One electron on the bare nuclei of C₃H₆O (SMILES CC1CO1)

The 10 nuclei of C₃H₆O are fixed by this idealized Z-matrix, in bohr and degrees:
C1
C2 C1 2.8
C3 C2 2.85 C1 121
O4 C3 2.7 C2 58 C1 100
H5 C1 2.05 C2 110 C3 −150
H6 C1 2.05 C2 112 C3 −30
H7 C1 2.05 C2 110 C3 90
H8 C2 2.05 C1 114 H5 55
H9 C3 2.05 C2 118 O4 105
H10 C3 2.05 C2 119 O4 −105
One nonrelativistic electron in ℝ³ has H = −½Δ − Σ Zᵢ/rᵢ in atomic units. We enclose the deepest levels of this ion, C₃H₆O³¹⁺.

Bounds are rounded outwards (lower ones down, upper ones up). Percentages come from the printed numbers.

Near a nucleus Z, the other 9 attract by Φ + U₁ + U₂ + …, where the multipole Uₗ has the angular mean square (Mₗrˡ)²/(2l+1), so M₁ is the field. Its 1s level should be near e = −Z²/2 − Φ. Distances are shown rounded, but all sums use them unrounded.
C1: Φ = 6/2.8 + 6/4.92 + 8/4.59 + 3×1/2.05 + 1/4.09 + 1/6.67 + 1/5.32 ≈ 7.150, so e ≈ −25.150. The fields, 0.77 from C2, 0.38 from O4, 0.25 from C3, 0.24 from H5 and 5 more, combine to M₁ = 1.18; M₂ = 0.268 and M₃ = 0.210.
C2: Φ = 6/2.8 + 6/2.85 + 8/2.69 + 2×1/3.996 + 1/4.04 + 1/2.05 + 1/4.22 + 1/4.24 ≈ 8.926, so e ≈ −26.926. The fields, 1.1 from O4, 0.77 from C1, 0.74 from C3, 0.24 from H8 and 5 more, combine to M₁ = 1.24; M₂ = 0.452 and M₃ = 0.268.
C3: Φ = 6/4.92 + 6/2.85 + 8/2.7 + 1/6.52 + 1/5.19 + 1/5.86 + 1/4.26 + 2×1/2.05 ≈ 8.015, so e ≈ −26.015. The fields, 1.1 from O4, 0.74 from C2, 0.25 from C1, 0.24 from H9 and 5 more, combine to M₁ = 1.64; M₂ = 0.437 and M₃ = 0.228.
O4: Φ = 6/4.59 + 6/2.69 + 6/2.7 + 1/5.46 + 1/4.86 + 1/6.28 + 1/4.08 + 1/4.05 + 1/4.06 ≈ 7.042, so e ≈ −39.042. The fields, 0.83 from C2, 0.82 from C3, 0.28 from C1, 0.061 from H9 and 5 more, combine to M₁ = 1.76; M₂ = 0.402 and M₃ = 0.119.

Cutting space into disjoint balls and their exterior, with Neumann conditions, lowers every level. For a nucleus alone in a ball of radius d, the slopes of hydrogen's regular s and p solutions at Zd give floors, in units of Z²: O (d = 1) has its first two levels above −0.501×64 and −0.159×64; C (d = 0.9) has its first two levels above −0.504×36 and −0.183×36; H (d = 0.6) has no level under −2.557. In O4's ball the others attract by at most Σ Z/(distance − 1) ≈ 6/3.59 + 6/1.69 + 6/1.7 + 1/4.46 + 1/3.86 + 1/5.28 + 1/3.08 + 1/3.05 + 1/3.06, which rounds up to 10.4. The exterior's potential is harmonic, so it is lowest on some ball's surface. For each ball, here are that attraction, the floors under its first two levels, and the floor under the potential on its surface.
ball | others | first | second | surface
C1 | 10.2 | −28.4 | −16.8 | −16.9
C2 | 13.2 | −31.4 | −19.8 | −19.9
C3 | 11.7 | −29.9 | −18.3 | −18.4
O4 | 10.4 | −42.5 | −20.6 | −18.4
H8 (the worst H) | 10.9 | −13.5 | – | −12.6
So at most 4 levels lie under ρ = −20.6, set by O4's second level, and the ground energy is at least −42.5, against −512 for the united atom.

With that count, Temple's lower bound lies about σ²/(−20.6 − e) under the energy of a trial function with variance σ². A plain 1s has σ² ≈ M₁²/Z² + 9M₂²/2Z⁴ + 45M₃²/Z⁶. The factor 1 + Σ Uₗ(1/(lZ²) + r/((l+1)Z)), over l ≤ L, cancels those multipoles and gains about 9M₁²/4Z⁴ + 15M₂²/2Z⁶ + 525M₃²/8Z⁸.
C1: σ² ≈ 1.18²/36 + 0.268²/288 + 0.210²/1037 ≈ 0.039, and with every remainder bounded it is at most 0.040, costing 0.040/4.55 = 0.0088. Polarizing gains 0.0024 + 1.2×10⁻⁵ + 1.7×10⁻⁶, and leaves σ² ≤ 0.00054, 0.00013, 7.0×10⁻⁵ for L = 1, 2, 3.
C2: σ² ≈ 1.24²/36 + 0.452²/288 + 0.268²/1037 ≈ 0.043, and with every remainder bounded it is at most 0.045, costing 0.045/6.33 = 0.0071. Polarizing gains 0.0027 + 3.3×10⁻⁵ + 2.8×10⁻⁶, and leaves σ² ≤ 0.0011, 0.00017, 7.8×10⁻⁵ for L = 1, 2, 3.
C3: σ² ≈ 1.64²/36 + 0.437²/288 + 0.228²/1037 ≈ 0.075, and with every remainder bounded it is at most 0.076, costing 0.076/5.42 = 0.014. Polarizing gains 0.0047 + 3.1×10⁻⁵ + 2.0×10⁻⁶, and leaves σ² ≤ 0.0014, 0.00028, 0.00022 for L = 1, 2, 3.
O4: σ² ≈ 1.76²/64 + 0.402²/910 + 0.119²/5825 ≈ 0.049, and with every remainder bounded it is at most 0.049, costing 0.049/18.4 = 0.0027. Polarizing gains 0.0017 + 4.6×10⁻⁶ + 5.5×10⁻⁸, and leaves σ² ≤ 0.00028, 2.6×10⁻⁵, 2.3×10⁻⁵ for L = 1, 2, 3.

Lehmann's method treats the 4 functions together: if (H−λ)(H−ρ) is negative on the span of m of them, m levels lie between λ and ρ. Terms between sites are bounded by Cauchy–Schwarz. This and Ritz's upper bounds take 0.4 s of interval arithmetic. The table has each level's enclosure without polarization, its widths before rounding as L grows, and the best enclosure.
level | near | L=0 | widths at L=1, 2, 3 | best | width/Φ
1 | O4 | [−39.0450, −39.0423] | 1×10⁻⁵, 1×10⁻⁶, 1×10⁻⁶ | [−39.044060, −39.044058] | 3×10⁻⁵%
2 | C2 | [−26.9332, −26.9261] | 0.0002, 3×10⁻⁵, 1×10⁻⁵ | [−26.92893, −26.92890] | 0.0003%
3 | C3 | [−26.030, −26.015] | 0.0003, 5×10⁻⁵, 4×10⁻⁵ | [−26.02006, −26.02001] | 0.0006%
4 | C1 | [−25.1590, −25.1503] | 0.0001, 3×10⁻⁵, 1×10⁻⁵ | [−25.15280, −25.15278] | 0.0003%

The C levels spread over at least 1.77, from C2 up to C1. To more digits C3's e is in [−26.0152935, −26.0152934], so level 3 lies between 0.00471 and 0.00477 below it. The balls' −42.5 was 8.9% too low.